Bottom of the lowest band, from local energies, in a rhombohedral lattice with space group R3m

A particle in the infinite continuum has H = −∇² + V, where

V = 1.5 C₁ − C₂
C₁ = cos(x + z) + cos(y − z) + cos(x − y − z)
C₂ = sin(x − 2z) − sin(y + 2z) − sin(x − y + 2z)

The coordinates are the phases bᵢ·r of the conventional cell's reciprocal basis, so ∇² = ∂x² + ∂x∂y + ∂y² + 0.75∂z², with energies in units of ħ²b₁²/2m. Reciprocal vectors G = (h, j, l) have integer entries with j + l − h divisible by 3, and |G|² = h² + hj + j² + 0.75l². Bound the least energy E₀, which is measured from V's mean.

Bounds are rounded outwards (lower ones down, upper ones up). Percentages come from the printed numbers.

Term by term V ≥ −(1.5×3 + 1×3) = −7.5, and subdividing the cell proves V ≥ v = −6.52. To improve on E₀ ≥ −6.52, write H = (∇ + ∇S)†·(∇ + ∇S) + ε, with S real and periodic. Here ε = V + ∇²S − |∇S|² is the local energy of exp(−S). The first term is nonnegative and annihilates exp(−S), so min ε ≤ E₀ ≤ max ε (Barta).

Build S from C₁ and C₂. Each symmetrized wave C below has −∇²C = tC, so its coefficient in ∇Cᵢ·∇Cⱼ is that in CᵢCⱼ times (tᵢ + tⱼ − t)/2.

wave | t | size at most
C₁ | 1.75 | 3
C₂ | 4 | 3
C₃ = sin(x + z) − sin(y − z) − sin(x − y − z) | 1.75 | 3
C₄ = cos(2x − y) + cos(x − 2y) + cos(x + y) | 3 | 3
C₅ = cos(x − 2z) + cos(y + 2z) + cos(x − y + 2z) | 4 | 3
C₆ = sin(2x − z) − sin(2y + z) − sin(2x − 2y + z) | 4.75 | 3
C₇ = sin 3z | 6.75 | 1
C₈ = cos(2x + 2z) + cos(2y − 2z) + cos(2x − 2y − 2z) | 7 | 3
C₉ = [cos(2x − y) + cos(x − 2y) + cos(x + y)] sin 3z | 9.75 | 3
C₁₀ = cos(x + 4z) + cos(y − 4z) + cos(x − y − 4z) | 13 | 3
C₁₁ = cos(2x − 4z) + cos(2y + 4z) + cos(2x − 2y + 4z) | 16 | 3

C₁² = 3/2 + C₄ + C₅ + (1/2) C₈, so |∇C₁|² = 21/8 + (1/4) C₄ − (1/4) C₅ − (7/8) C₈
C₁C₂ = −C₃ + (1/2) C₆ − (3/2) C₇ − C₉, so ∇C₁·∇C₂ = −2 C₃ + (1/4) C₆ + (3/4) C₇ + 2 C₉
C₂² = 3/2 + C₄ − C₁₀ − (1/2) C₁₁, so |∇C₂|² = 6 + (5/2) C₄ + (5/2) C₁₀ + 2 C₁₁

For S = s₁C₁ + s₂C₂, ε has mean −2.625 s₁² − 6 s₂², and its terms include C₁ times 1.5 − 1.75 s₁ and C₂ times −1 − 4 s₂.

The coefficients 6/7 and −0.25 would make ∇²S cancel V. Tuned for a term-by-term estimate, S = −0.22 C₂ gives
ε = −0.2904 + 1.5 C₁ − 0.12 C₂ − 0.121 C₄ − 0.121 C₁₀ − 0.0968 C₁₁.
The waves add up to at most 5.877 in size, so E₀ ≥ −6.17.

Tuned for the true minimum, S = 0.31 C₁ − 0.16 C₂ gives
ε = −0.4058625 + 0.9575 C₁ − 0.36 C₂ − 0.1984 C₃ − 0.088025 C₄ + 0.024025 C₅ + 0.0248 C₆ + 0.0744 C₇ + 0.0840875 C₈ + 0.1984 C₉ − 0.064 C₁₀ − 0.0512 C₁₁.
At (0, 0, π), ε ≈ −3.56, and subdivision proves −3.65 ≤ ε ≤ 3.5 everywhere.

Since min ε is concave in S, it can be maximized numerically, and then proved by subdivision. The listed waves join S in order of their terms' sizes in the last ε above. The shortfall is measured from the upper end of −2.2462 ≤ E₀ ≤ −2.2461, which Ritz's method and a Schur complement give in 666 fully symmetric functions (the ground state is positive, so it has that symmetry).

waves in S | rounded coefficients of C₁, C₂ | E₀ ≥ | relative shortfall | time
C₁ and C₂ | 0.31, −0.16 | −3.64 | 62% | 61 ms
+ C₃, C₉ | 0.56, −0.11 | −2.73 | 22% | 0.7 s
+ C₄, C₈, C₁₀ | 0.53, −0.15 | −2.64 | 18% | 2.0 s
+ C₅, C₆, C₇, C₁₁ | 0.46, −0.18 | −2.56 | 14% | 3.1 s
+ 11 more from the previous row's ε | 0.51, −0.20 | −2.41 | 7.3% | 0.9 s
+ 22 more from the previous row's ε | 0.52, −0.22 | −2.334 | 3.9% | 1.6 s

Add one wave to C₁ and C₂ and optimize again, for six of the nine others. C₃ with a rounded coefficient of −0.22 gives E₀ ≥ −2.86 (removing 56% of the shortfall), C₄ with −0.085 gives −2.99 (47%), C₈ with 0.058 gives −3.41 (17%), C₉ with 0.021 gives −3.46 (13%), C₁₀ with −0.0080 gives −3.51 (9.3%) and C₁₁ with −0.0071 gives −3.53 (7.9%).

Second-order perturbation theory gives −1.5²×(3/2)/1.75 − 1²×(3/2)/4 ≈ −2.304, which is provably too low, by about 2.6% of |E₀|.